3-state Potts model on the square lattice, with J₁, J₂, J₃, J₄ and J₅

The infinite square lattice consists of the integer points (x, y), with metric R² = x² + y². Each site has one of 3 colours s, and H = Σ J δ(sᵢ, sⱼ), counting each pair once, with couplings labelled by symmetry class.

class | R² | example | pairs per site
1 | 1 | (0,0) to (1,0) | 2
2 | 2 | (0,0) to (1,1) | 2
3 | 4 | (0,0) to (2,0) | 2
4 | 5 | (0,0) to (2,1) | 4
5 | 8 | (0,0) to (2,2) | 2

Bound the ground-state energy per site, E₀, for (J₁, J₂, J₃, J₄, J₅) = (−10, 1, 3, 2, 1), (8, 6, 1, 1, 1), (10, −11, 8, 2, 3), (4, −4, 2, 2, 1), (20, 7, −7, −4, −4) and (10, 7, 3, 1, 2).

With spatial averages P = ⟨δ(sᵢ, sⱼ)⟩, the energy per site is E = 2J₁P₁ + 2J₂P₂ + 2J₃P₃ + 4J₄P₄ + 2J₅P₅. An inequality that holds in every state of a small cluster can be averaged over all the cluster's symmetry images. That makes it a linear constraint on these moments in any configuration, periodic or not. Below, a, b, c, … are the values on a cluster's sites, in order, and brackets give the classes of their pairs. Each step adds a constraint that the last optimum violates, and minimizes E again. The steps were picked from a wider search, with the final certificate known.

For (−10, 1, 3, 2, 1), E = −20P₁ + 2P₂ + 6P₃ + 8P₄ + 2P₅. Term by term, E ≥ −20 at the moments (P₁, P₂, P₃, P₄, P₅) = (1, 0, 0, 0, 0).
On the straight row a (0,0), b (1,0), c (2,0) [ab, bc in class 1; ac in 3], weights 1, −1, 1 give ⟨Σ N²⟩ = 3 − 4P₁ + 2P₃ ≥ 1, or L₁ = 1 − 2P₁ + P₃ ≥ 0. Here N is the total weight of the sites of one colour, and 3 integers with a given sum have the least Σ N² when as equal as possible. It was −1 at the last optimum; now linear programming gives E ≥ −14 at (1, 0, 1, 0, 0).
On the right triangle a (0,0), b (1,0), c (0,1) [ab, ac in 1; bc in 2], weights −1, 1, 1 give ⟨Σ N²⟩ = 3 − 4P₁ + 2P₂ ≥ 1, or L₂ = 1 − 2P₁ + P₂ ≥ 0. It was −1; now E ≥ −12 at (1, 1, 1, 0, 0).
On (0,0), (1,0), (2,1) [ab in 1; bc in 2; ac in 4], weights 1, −1, 1 give ⟨Σ N²⟩ = 3 − 2P₁ − 2P₂ + 2P₄ ≥ 1, or L₃ = 1 − P₁ − P₂ + P₄ ≥ 0. It was −1; now E ≥ −32/3 at (2/3, 1/3, 1/3, 0, 0).
On a (−1,−1), b (0,0), c (1,0), d (0,1) [bc, bd in 1; ab, cd in 2; ac, ad in 4], weights 1, −1, 1, 1 give ⟨Σ N²⟩ = 4 − 4P₁ + 4P₄ ≥ 1+1, or L₄ = 1 − 2P₁ + 2P₄ ≥ 0. It was −1/3; now E ≥ −10 at (1/2, 0, 0, 0, 0).
On the square a (0,0), b (2,0), c (0,2), d (2,2) [ab, ac, bd, cd in 3; ad, bc in 5], unit weights give ⟨Σ N²⟩ = 4 + 8P₃ + 4P₅ ≥ 4+1+1, or L₅ = −1 + 4P₃ + 2P₅ ≥ 0. It was −1; now E ≥ −19/2 at (5/8, 1/4, 1/4, 1/8, 0).
On a (−1,0), b (0,0), c (1,0), d (0,1) [ab, bc, bd in 1; ad, cd in 2; ac in 3], weights 1, −1, 1, 1 give ⟨Σ N²⟩ = 4 − 6P₁ + 4P₂ + 2P₃ ≥ 1+1, or L₆ = 1 − 3P₁ + 2P₂ + P₃ ≥ 0. It was −1/8; now E ≥ −75/8 at (5/8, 5/16, 1/4, 1/8, 0).
On the centred square a (0,−1), b (−1,0), c (0,0), d (1,0), e (0,1) [ac, bc, cd, ce in 1; ab, ad, be, de in 2; ae, bd in 3], weights 1, 1, −2, 1, 1 give ⟨Σ N²⟩ = 8 − 16P₁ + 8P₂ + 4P₃ ≥ 1+1, or L₇ = 3 − 8P₁ + 4P₂ + 2P₃ ≥ 0. It was −1/4; now E ≥ −37/4 at (5/8, 3/8, 1/4, 1/8, 0).
The certificate is E + 37/4 = 4L₁ + 4L₄ + (1/4)L₅ + (1/2)L₇ + (3/2)P₅, in which no term is negative. From above, a search of periodic cells suggests colour 1 at (0,0), (3,0), (0,3), (3,3); colour 2 at (0,1), (3,1), (0,2), (3,2); otherwise colour 3, with periods (4,0), (0,4) (16-site 4×4 cell). Per cell 20 of 32, 12 of 32, 8 of 32, 8 of 64 and 0 of 32 pairs are alike, which matches the optimum, so E₀ = −37/4.
Relative to the ordering energy (a uniformly random configuration’s energy minus this one’s), −2/3 + 37/4 = 103/12, the gap went 125%, 55%, 32%, 17%, 8.7%, 2.9%, 1.5%, 0, and dropping one constraint reopens it to 5.8% (L₁), 12% (L₄), 2.9% (L₅) or 1.5% (L₇). For general couplings the multipliers are −J₁ − 2J₂ − 2J₄ on L₁, 2J₄ on L₄, (J₁ + J₂ + 2J₃ + 2J₄)/4 on L₅, J₂/2 on L₇ and (4J₅ − J₁ − J₂ − 2J₃ − 2J₄)/2 on P₅. Varying J₅ alone, the proof holds for J₅ ≥ 1/4.

For (8, 6, 1, 1, 1), E = 16P₁ + 12P₂ + 2P₃ + 4P₄ + 2P₅. With L₁ to L₇, E ≥ 1/2 at (0, 0, 1/4, 0, 0).
On the square a (0,0), b (1,0), c (0,1), d (1,1) [ab, ac, bd, cd in 1; ad, bc in 2], unit weights give ⟨Σ N²⟩ = 4 + 8P₁ + 4P₂ ≥ 4+1+1, or L₈ = −1 + 4P₁ + 2P₂ ≥ 0. It was −1; now E ≥ 9/2 at (1/4, 0, 1/4, 0, 0).
On a (0,0), b (2,0), c (1,1), d (0,2) [ac, bc, cd in 2; ab, ad in 3; bd in 5], unit weights give ⟨Σ N²⟩ = 4 + 6P₂ + 4P₃ + 2P₅ ≥ 4+1+1, or L₉ = −1 + 3P₂ + 2P₃ + P₅ ≥ 0. It was −1/2; now E ≥ 5 at (1/4, 0, 1/2, 0, 0).
On the sites of L₄, unit weights give ⟨Σ N²⟩ = 4 + 4P₁ + 4P₂ + 4P₄ ≥ 4+1+1, or L₁₀ = −1 + 2P₁ + 2P₂ + 2P₄ ≥ 0. It was −1/2; now E ≥ 35/6 at (1/6, 1/6, 1/4, 1/6, 0).
On a (0,−1), b (0,0), c (1,0), d (2,1) [ab, bc in 1; ac, cd in 2; bd in 4; ad in 5], unit weights give ⟨Σ N²⟩ = 4 + 4P₁ + 4P₂ + 2P₄ + 2P₅ ≥ 4+1+1, or L₁₁ = −1 + 2P₁ + 2P₂ + P₄ + P₅ ≥ 0. It was −1/6; now E ≥ 6 at (1/6, 1/6, 1/6, 1/6, 1/6).
On a (1,0), b (2,0), c (0,1), d (1,1), e (0,2) [ab, ad, cd, ce in 1; ac, bd, de in 2; ae, bc in 4; be in 5], unit weights give ⟨Σ N²⟩ = 5 + 8P₁ + 6P₂ + 4P₄ + 2P₅ ≥ 4+4+1, or L₁₂ = −2 + 4P₁ + 3P₂ + 2P₄ + P₅ ≥ 0. It was −1/3; now E ≥ 19/3 at (1/6, 1/6, 0, 1/6, 1/2).
On the sites of L₇, unit weights give ⟨Σ N²⟩ = 5 + 8P₁ + 8P₂ + 4P₃ ≥ 4+4+1, or L₁₃ = −1 + 2P₁ + 2P₂ + P₃ ≥ 0. It was −1/3; now E ≥ 7 at (0, 1/2, 0, 0, 1/2).
The certificate is E − 7 = L₈ + 2L₁₂ + 2L₁₃. Take colour 1 where 3x + y ≡ 0, 1 mod 6; colour 2 for 2, 3; otherwise colour 3 (6-site cell). Per cell 3 of 12, 0 of 12, 6 of 12, 12 of 24 and 0 of 12 pairs are alike, and the moments are (1/4, 0, 1/2, 1/2, 0), so E₀ = 7.
Relative to the ordering energy, 12 − 7 = 5, the gap went 130%, 50%, 40%, 23%, 20%, 13%, 0, and dropping one constraint reopens it to 20% (L₈), 16% (L₁₂) or 13% (L₁₃). The simpler choice of colour 1 where 2x + y ≡ 0 mod 4; colour 2 for 3; otherwise colour 3 (4-site cell) has moments (1/8, 1/4, 1/2, 5/8, 0), so the certificate's nonzero terms are L₁₂ = 1/2 and L₁₃ = 1/4, and it lies 2·(1/2) + 2·(1/4) = 3/2 above the lower bound.

For (10, −11, 8, 2, 3), E = 20P₁ − 22P₂ + 16P₃ + 8P₄ + 6P₅. With L₁ to L₁₃, E ≥ −19 at (0, 1, 0, 0, 1/2).
On (0,0), (2,0), (1,1) [ac, bc in 2; ab in 3], weights 1, 1, −1 give ⟨Σ N²⟩ = 3 − 4P₂ + 2P₃ ≥ 1, or L₁₄ = 1 − 2P₂ + P₃ ≥ 0. It was −1; now E ≥ −28/3 at (0, 2/3, 1/3, 0, 0).
On the parallelogram a (0,−1), b (0,0), c (2,0), d (2,1) [ab, cd in 1; bc in 3; ac, bd in 4; ad in 5], unit weights give ⟨Σ N²⟩ = 4 + 4P₁ + 2P₃ + 4P₄ + 2P₅ ≥ 4+1+1, or L₁₅ = −1 + 2P₁ + P₃ + 2P₄ + P₅ ≥ 0. It was −2/3; now E ≥ −27/4 at (0, 5/8, 1/4, 3/8, 0).
On the sites of L₉, weights 1, 1, −1, 1 give ⟨Σ N²⟩ = 4 − 6P₂ + 4P₃ + 2P₅ ≥ 1+1, or L₁₆ = 1 − 3P₂ + 2P₃ + P₅ ≥ 0. It was −3/8; now E ≥ −6 at (0, 1, 1, 0, 0).
On (0,0), (1,1), (2,2) [ab, bc in 2; ac in 5], weights 1, −1, 1 give ⟨Σ N²⟩ = 3 − 4P₂ + 2P₅ ≥ 1, or L₁₇ = 1 − 2P₂ + P₅ ≥ 0. It was −1, but (0, 2/3, 1/3, 1/6, 1/3) still reaches −6.
On the centred square a (0,0), b (2,0), c (1,1), d (0,2), e (2,2) [ac, bc, cd, ce in 2; ab, ad, be, de in 3; ae, bd in 5], weights 1, 1, −2, 1, 1 give ⟨Σ N²⟩ = 8 − 16P₂ + 8P₃ + 4P₅ ≥ 1+1, or L₁₈ = 3 − 8P₂ + 4P₃ + 2P₅ ≥ 0. It was −1/3, but (0, 1/2, 0, 1/4, 1/2) still reaches −6.
On a (−1,0), b (0,0), c (1,0), d (0,2) [ab, bc in 1; ac, bd in 3; ad, cd in 4], unit weights give ⟨Σ N²⟩ = 4 + 4P₁ + 4P₃ + 4P₄ ≥ 4+1+1, or L₁₉ = −1 + 2P₁ + 2P₃ + 2P₄ ≥ 0. It was −1/2; now E ≥ −11/2 at (0, 3/4, 1/2, 0, 1/2).
On a (0,−1), b (0,0), c (1,0), d (2,0), e (0,1), f (2,1) [ab, bc, be, cd, df in 1; ac, ce, cf in 2; ae, bd, ef in 3; ad, bf, de in 4; af in 5], weights 1, 1, −1, 1, 1, 1 give ⟨Σ N²⟩ = 6 + 2P₁ − 6P₂ + 6P₃ + 6P₄ + 2P₅ ≥ 4+1+1, or L₂₀ = P₁ − 3P₂ + 3P₃ + 3P₄ + P₅ ≥ 0. It was −1/4; now E ≥ −5 at (0, 2/3, 1/3, 1/6, 1/2).
On a (0,0), b (2,0), c (0,1), d (1,1), e (2,1), f (0,2), g (2,2) [ac, be, cd, cf, de, eg in 1; ad, bd, df, dg in 2; ab, af, bg, ce, fg in 3; ae, bc, cg, ef in 4; ag, bf in 5], weights 1, 1, 1, −1, 1, 1, 1 give ⟨Σ N²⟩ = 7 + 4P₁ − 8P₂ + 10P₃ + 8P₄ + 4P₅ ≥ 4+4+1, or L₂₁ = −1 + 2P₁ − 4P₂ + 5P₃ + 4P₄ + 2P₅ ≥ 0. It was −1/3; now E ≥ −9/2 at (0, 3/4, 1/2, 1/8, 1/2).
The certificate is E + 9/2 = 4L₁₄ + L₁₇ + (1/2)L₁₈ + 2L₂₁ + 16P₁. Take colour 1 where x − y ≡ 0, 2, 5, 7 mod 12; colour 2 for 1, 3, 8, 10; otherwise colour 3 (12-site cell). Per cell 0 of 24, 18 of 24, 12 of 24, 6 of 48 and 12 of 24 pairs are alike, which matches the optimum, so E₀ = −9/2.
Relative to the ordering energy, 28/3 + 9/2 = 83/6, the gap went 105%, 35%, 16%, 11%, 11%, 11%, 7.2%, 3.6%, 0, and dropping one constraint reopens it to 3.6% (L₁₄), 1.2% (L₁₇), 1.2% (L₁₈) or 3.6% (L₂₁). As P₃ = 1/2 − L₁₄ − L₁₇ + (1/2)L₁₈, any configuration within ε of E₀ has 1/2 − ε ≤ P₃ ≤ 1/2 + ε.

For (4, −4, 2, 2, 1), E = 8P₁ − 8P₂ + 4P₃ + 8P₄ + 2P₅. With L₁ to L₂₁, E ≥ −14/5 at (0, 4/5, 3/5, 0, 3/5).
On the sites of L₂₁, weights 1, 1, 1, −2, 1, 1, 1 give ⟨Σ N²⟩ = 10 − 16P₂ + 10P₃ + 8P₄ + 4P₅ ≥ 4+1+1, or L₂₂ = 2 − 8P₂ + 5P₃ + 4P₄ + 2P₅ ≥ 0. It was −1/5; now E ≥ −8/3 at (0, 5/6, 2/3, 0, 2/3).
The certificate is E + 8/3 = (2/3)L₁₄ + (2/3)L₁₇ + (2/3)L₂₂ + 8P₁ + (16/3)P₄. Take colour 1 where x − y ≡ 0, 2, 4 mod 9; colour 2 for 1, 6, 8; otherwise colour 3 (9-site cell). Per cell 0 of 18, 15 of 18, 12 of 18, 0 of 36 and 12 of 18 pairs are alike, which matches the optimum, so E₀ = −8/3.
Relative to the ordering energy, 14/3 + 8/3 = 22/3, the gap went 1.8%, 0, and dropping one constraint reopens it to 1.8% (L₁₄), 4.5% (L₁₇) or 1.8% (L₂₂). The simpler choice of colour 1 where x + y ≡ 0 mod 2; otherwise colour 2 (2-site √2×√2 cell) has moments (0, 1, 1, 0, 1), so the certificate's nonzero term is L₂₂ = 1, and it lies (2/3)·1 = 2/3 above the lower bound.

For (20, 7, −7, −4, −4), E = 40P₁ + 14P₂ − 14P₃ − 16P₄ − 8P₅. With L₁ to L₂₂, E ≥ −31 at (0, 1/2, 1, 1, 1).
On (0,0), (2,0), (0,1) [ac in 1; ab in 3; bc in 4], weights 1, −1, 1 give ⟨Σ N²⟩ = 3 + 2P₁ − 2P₃ − 2P₄ ≥ 1, or L₂₃ = 1 + P₁ − P₃ − P₄ ≥ 0. It was −1; now E ≥ −17 at (0, 1/2, 0, 1, 1).
On (0,0), (1,0), (2,2) [ab in 1; bc in 4; ac in 5], weights 1, 1, −1 give ⟨Σ N²⟩ = 3 + 2P₁ − 2P₄ − 2P₅ ≥ 1, or L₂₄ = 1 + P₁ − P₄ − P₅ ≥ 0. It was −1; now E ≥ −16 at (1/4, 0, 1, 1/4, 1).
The certificate is E + 16 = 6L₈ + 14L₂₃ + 2L₂₄ + 2P₂ + 6(1 − P₅). Take colour 1 at (0,0); colour 2 at (1,0); otherwise colour 3, with periods (2,0), (0,2) (4-site 2×2 cell). Per cell 2 of 8, 0 of 8, 8 of 8, 4 of 16 and 8 of 8 pairs are alike, which matches the optimum, so E₀ = −16.
Relative to the ordering energy, 16/3 + 16 = 64/3, the gap went 70%, 4.7%, 0, and dropping one constraint reopens it to 7.0% (L₈), 33% (L₂₃) or 4.7% (L₂₄). For general couplings the multipliers are (J₁ + 2J₄)/2 on L₈, −2J₃ on L₂₃, 2J₃ − 4J₄ on L₂₄, 2J₂ − J₁ − 2J₄ on P₂ and 4J₄ − 2J₃ − 2J₅ on (1 − P₅). Varying J₂ alone, the proof holds for J₂ ≥ 6. Below 6 the structure is beaten by colour 1 at (0,0); colour 2 at (1,1); otherwise colour 3, with periods (2,0), (0,2) (4-site 2×2 cell), with moments (0, 1/2, 1, 0, 1).

For (10, 7, 3, 1, 2), E = 20P₁ + 14P₂ + 6P₃ + 4P₄ + 4P₅. With L₁ to L₂₄, E ≥ 9 at (1/12, 1/3, 1/6, 1/4, 1/6).
On a (0,0), b (1,0), c (2,0), d (0,1), e (1,1), f (2,1), g (0,2), k (1,2), l (2,2) [ab, ad, bc, be, cf, de, dg, ef, ek, fl, gk, kl in 1; ae, bd, bf, ce, dk, eg, el, fk in 2; ac, ag, bk, cl, df, gl in 3; af, ak, bg, bl, cd, ck, dl, fg in 4; al, cg in 5], weights 1, 1, 1, 1, 2, 1, 1, 1, 1 give ⟨Σ N²⟩ = 12 + 32P₁ + 24P₂ + 12P₃ + 16P₄ + 4P₅ ≥ 16+9+9, or L₂₅ = −11 + 16P₁ + 12P₂ + 6P₃ + 8P₄ + 2P₅ ≥ 0. It was −7/3; now E ≥ 39/4 at (1/8, 1/4, 1/4, 9/16, 0).
The certificate is E − 39/4 = (1/4)L₅ + 2L₈ + 2L₁₃ + (1/2)L₂₅ + (5/2)P₅. Take colour 1 where 3x − y ≡ 0, 2, 5, 7 mod 12; colour 2 for 1, 3, 8, 10; otherwise colour 3 (12-site cell). Per cell 3 of 24, 6 of 24, 6 of 24, 27 of 48 and 0 of 24 pairs are alike, which matches the optimum, so E₀ = 39/4.
Relative to the ordering energy, 16 − 39/4 = 25/4, the gap went 12%, 0, and dropping one constraint reopens it to 2.4% (L₅), 10% (L₈), 2.7% (L₁₃) or 12% (L₂₅). For general couplings the multipliers are (J₁ − 2J₂ + 2J₃ − J₄)/4 on L₅, J₁ − J₂ − J₄ on L₈, 2J₂ − J₁ − 2J₄ on L₁₃, J₄/2 on L₂₅ and (2J₂ + 4J₅ − J₁ − 2J₃ − J₄)/2 on P₅. Varying J₂ alone, the proof holds for 6 ≤ J₂ ≤ 15/2. Above 15/2 the structure is beaten by colour 1 where 3x + y ≡ 0, 1 mod 6; colour 2 for 2, 3; otherwise colour 3 (6-site cell), with moments (1/4, 0, 1/2, 1/2, 0).

The searches whose results were kept took 0.9 s.